Checking a proposed bound for the XY model on two triangles that share a side

Each site has a spin ½ with Pauli matrices X, Y, Z, and a string is a product of these. A bound on the lowest eigenvalue E₀ is claimed by adding the numbered lines. Is the proof sound, and is the claim true?
  (a) H = X₁X₂ − 3X₁X₃ + X₂X₃ − 3X₂X₄ + X₃X₄ + 3Y₁Y₂ − 3Y₁Y₃ − Y₂Y₃ − 3Y₂Y₄ + 3Y₃Y₄
    (1) 3Y₁Y₂ − 3Y₁Y₃ − Y₂Y₃ ≥ −5, as the strings commute, and their product keeps the three terms from all being negative
    (2) X₁X₂ ≥ −1
    (3) −3X₁X₃ ≥ −3
    (4) X₂X₃ ≥ −1
    (5) −3X₂X₄ + 3Y₃Y₄ ≥ −3√2, as these anticommute
    (6) X₃X₄ − 3Y₂Y₄ ≥ −√10, as these anticommute
    Claim: E₀ ≥ −10 − 3√2 − √10
  (b) H = −2X₁X₂ − 2X₁X₃ − 2X₂X₃ − 2X₂X₄ − 2X₃X₄ + Y₁Y₂ + Y₁Y₃ + Y₂Y₃ + Y₂Y₄ + Y₃Y₄
    (1) Y₁Y₂ + Y₁Y₃ + Y₂Y₃ ≥ −1, as one term is frustrated
    (2) −2X₁X₂ ≥ −2
    (3) −2X₁X₃ ≥ −2
    (4) −2X₂X₃ ≥ −2
    (5) −2X₂X₄ + Y₃Y₄ ≥ −√5, as these anticommute
    (6) −2X₃X₄ + Y₂Y₄ ≥ −2, as when one string is ±1 the rest have mean 0
    Claim: E₀ ≥ −9 − √5
  (c) H = −2X₁X₂ − 2X₁X₃ − 3X₂X₃ − 2X₂X₄ − 2X₃X₄ − Y₁Y₂ − Y₁Y₃ − Y₂Y₃ − Y₂Y₄ − Y₃Y₄
    (1) −2X₁X₂ − Y₁Y₃ ≥ −√5, as these anticommute
    (2) −Y₁Y₂ − 2X₁X₃ ≥ −√5, as these anticommute
    (3) −3X₂X₃ − Y₂Y₄ ≥ −√10, as these anticommute
    (4) −Y₂Y₃ − 2X₃X₄ ≥ −√5, as these anticommute
    (5) −Y₃Y₄ ≥ −1
    Claim: E₀ ≥ −1 − 3√5 − √10

Proved bounds are rounded outwards (lower ones down, upper ones up). Percentages come from the rounded numbers as printed.

(a) Line by line:
(1) (Y₁Y₂)(−Y₁Y₃) = −Y₂Y₃, so when the first two terms are negative the third is positive. The cheapest term to give up leaves −5.
(2) (X₁X₂)² = 1, so the minimum is −1.
(3) (−3X₁X₃)² = 9, so the minimum is −3.
(4) (X₂X₃)² = 1, so the minimum is −1.
(5) (−3X₂X₄ + 3Y₃Y₄)² = 18, so the minimum is −3√2.
(6) (X₃X₄ − 3Y₂Y₄)² = 10, so the minimum is −√10.
The left sides add up to H. So the proof is sound, and E₀ ≥ −10 − 3√2 − √10 ≥ −17.4050.

For an upper bound, start from the state with X₁X₃ = Y₁Y₃ = X₂X₄ = Y₂Y₄ = 1. With c = cos θ and s = sin θ, U = exp(iθG/2) has U†PU = cP + i·sPG if P anticommutes with G. Apply U in turn for
  G = X₁Y₂Z₃, c₁ = 4/5, s₁ = 3/5
  G = Y₁Z₃X₄, c₂ = 15/17, s₂ = −8/17
Only products of the fixed strings have nonzero means in the starting state, so ⟨X₁X₂⟩ = ⟨X₃X₄⟩ = s₂ = −8/17, ⟨X₁X₃⟩ = ⟨X₂X₄⟩ = c₁ = 4/5, ⟨X₂X₃⟩ = c₁s₂ = −32/85, ⟨Y₁Y₂⟩ = ⟨Y₃Y₄⟩ = −s₁ = −3/5, ⟨Y₁Y₃⟩ = ⟨Y₂Y₄⟩ = c₂ = 15/17, ⟨Y₂Y₃⟩ = −s₁c₂ = −9/17. This gives ⟨H⟩ = −8/17 − 3·(4/5) − 32/85 − 3·(4/5) − 8/17 + 3·(−3/5) − 3·(15/17) + 9/17 − 3·(15/17) + 3·(−3/5) = −1231/85 ≤ −14.4823.

Hence −17.4050 ≤ E₀ ≤ −14.4823, a gap of 20% of the trial energy's depth below the spectrum's mean (at 0). Numerically (uncertified) E₀ ≈ −14.4868, so the lower bound has over 99% of the slack.

(b) Line by line:
(1) (Y₁Y₂)(Y₁Y₃) = Y₂Y₃, so when the first two terms are negative the third is positive. The cheapest term to give up leaves −1.
(2) (−2X₁X₂)² = 4, so the minimum is −2.
(3) (−2X₁X₃)² = 4, so the minimum is −2.
(4) (−2X₂X₃)² = 4, so the minimum is −2.
(5) (−2X₂X₄ + Y₃Y₄)² = 5, so the minimum is −√5.
(6) (−2X₃X₄ + Y₂Y₄)² = 5, so the minimum is −√5, not −2. It is reached where no one string is ±1.
The left sides add up to H. With line (6) corrected, the argument proves only E₀ ≥ −1 − 2 − 2 − 2 − √5 − √5 = −7 − 2√5 ≥ −11.4722, against the claimed −9 − √5 ≈ −11.2361.

For an upper bound, take these blocks side by side (unnormalized, with Z = 1 on ↑):
  6|↑↑⟩ − 5|↑↓⟩ − 5|↓↑⟩ + 6|↓↓⟩ on sites 1 and 2, with ⟨X₁⟩ = ⟨X₂⟩ = −60/61, ⟨Y₁⟩ = ⟨Y₂⟩ = 0, ⟨X₁X₂⟩ = 1, ⟨Y₁Y₂⟩ = −11/61
  6|↑↑⟩ − 5|↑↓⟩ − 5|↓↑⟩ + 6|↓↓⟩ on sites 3 and 4, with ⟨X₃⟩ = ⟨X₄⟩ = −60/61, ⟨Y₃⟩ = ⟨Y₄⟩ = 0, ⟨X₃X₄⟩ = 1, ⟨Y₃Y₄⟩ = −11/61
A term's mean is the product of its parts' means in the blocks. This gives ⟨H⟩ = −2 − 2·(−60/61)·(−60/61) − 2·(−60/61)·(−60/61) − 2·(−60/61)·(−60/61) − 2 − 11/61 − 11/61 ≤ −10.1655. That does not contradict the claim.

On any set of mutually anticommuting strings P, Σ⟨P⟩² ≤ 1, because the operator Σ⟨P⟩P has the mean Σ⟨P⟩² and squares to that same number. These inequalities can be added with weights. The weighted sets
  1 × {X₁X₃, Y₁Y₂}
  1 × {X₂X₃, Y₁Y₃}
  1 × {X₁X₂, Y₂Y₃}
  1 × {X₃X₄, Y₂Y₄}
  1 × {X₂X₄, Y₃Y₄}
add up to ⟨X₁X₂⟩² + ⟨X₁X₃⟩² + ⟨X₂X₃⟩² + ⟨X₂X₄⟩² + ⟨X₃X₄⟩² + ⟨Y₁Y₂⟩² + ⟨Y₁Y₃⟩² + ⟨Y₂Y₃⟩² + ⟨Y₂Y₄⟩² + ⟨Y₃Y₄⟩² ≤ 5. By Cauchy–Schwarz, with each squared coupling divided by its coefficient in that sum,
  ⟨H⟩² ≤ 5·(4 + 4 + 4 + 4 + 4 + 1 + 1 + 1 + 1 + 1) = 125,
so E₀ ≥ −5√5 ≥ −11.1804. The claim is true, though its proof was not sound.

Hence −11.1804 ≤ E₀ ≤ −10.1655, a gap of 10% of the trial energy's depth below the spectrum's mean (at 0). Numerically E₀ ≈ −10.5989, so the lower bound has 57% of the slack.

(c) Line by line:
(1) (−2X₁X₂ − Y₁Y₃)² = 5, so the minimum is −√5.
(2) (−Y₁Y₂ − 2X₁X₃)² = 5, so the minimum is −√5.
(3) (−3X₂X₃ − Y₂Y₄)² = 10, so the minimum is −√10.
(4) (−Y₂Y₃ − 2X₃X₄)² = 5, so the minimum is −√5.
(5) (−Y₃Y₄)² = 1, so the minimum is −1.
The left sides add up to H − (−2X₂X₄), not to H. With the missing term bounded by its size, the argument proves only E₀ ≥ −√5 − √5 − √10 − √5 − 1 − 2 = −3 − 3√5 − √10 ≥ −12.8705, against the claimed −1 − 3√5 − √10 ≈ −10.8705.

For an upper bound, take these blocks side by side:
  2|↑↑↑⟩ − 3|↑↑↓⟩ − 3|↑↓↑⟩ + 3|↑↓↓⟩ − 3|↓↑↑⟩ + 3|↓↑↓⟩ + 3|↓↓↑⟩ − 2|↓↓↓⟩ on sites 1, 2 and 3, with ⟨X₂⟩ = ⟨X₃⟩ = −30/31, ⟨Y₂⟩ = ⟨Y₃⟩ = 0, ⟨X₁X₂⟩ = ⟨X₁X₃⟩ = ⟨X₂X₃⟩ = 30/31, ⟨Y₁Y₂⟩ = ⟨Y₁Y₃⟩ = ⟨Y₂Y₃⟩ = 6/31
  |↑⟩ − |↓⟩ on site 4, with ⟨X₄⟩ = −1, ⟨Y₄⟩ = 0
This gives ⟨H⟩ = −2·(30/31) − 2·(30/31) − 3·(30/31) − 2·(−30/31)·(−1) − 2·(−30/31)·(−1) − 6/31 − 6/31 − 6/31 = −348/31 ≤ −11.2258. That is below the claimed bound, so the claim is false.

Hence −12.8705 ≤ E₀ ≤ −11.2258, a gap of 15% of the trial energy's depth below the spectrum's mean (at 0). Numerically E₀ ≈ −11.7373, so the lower bound has 69% of the slack.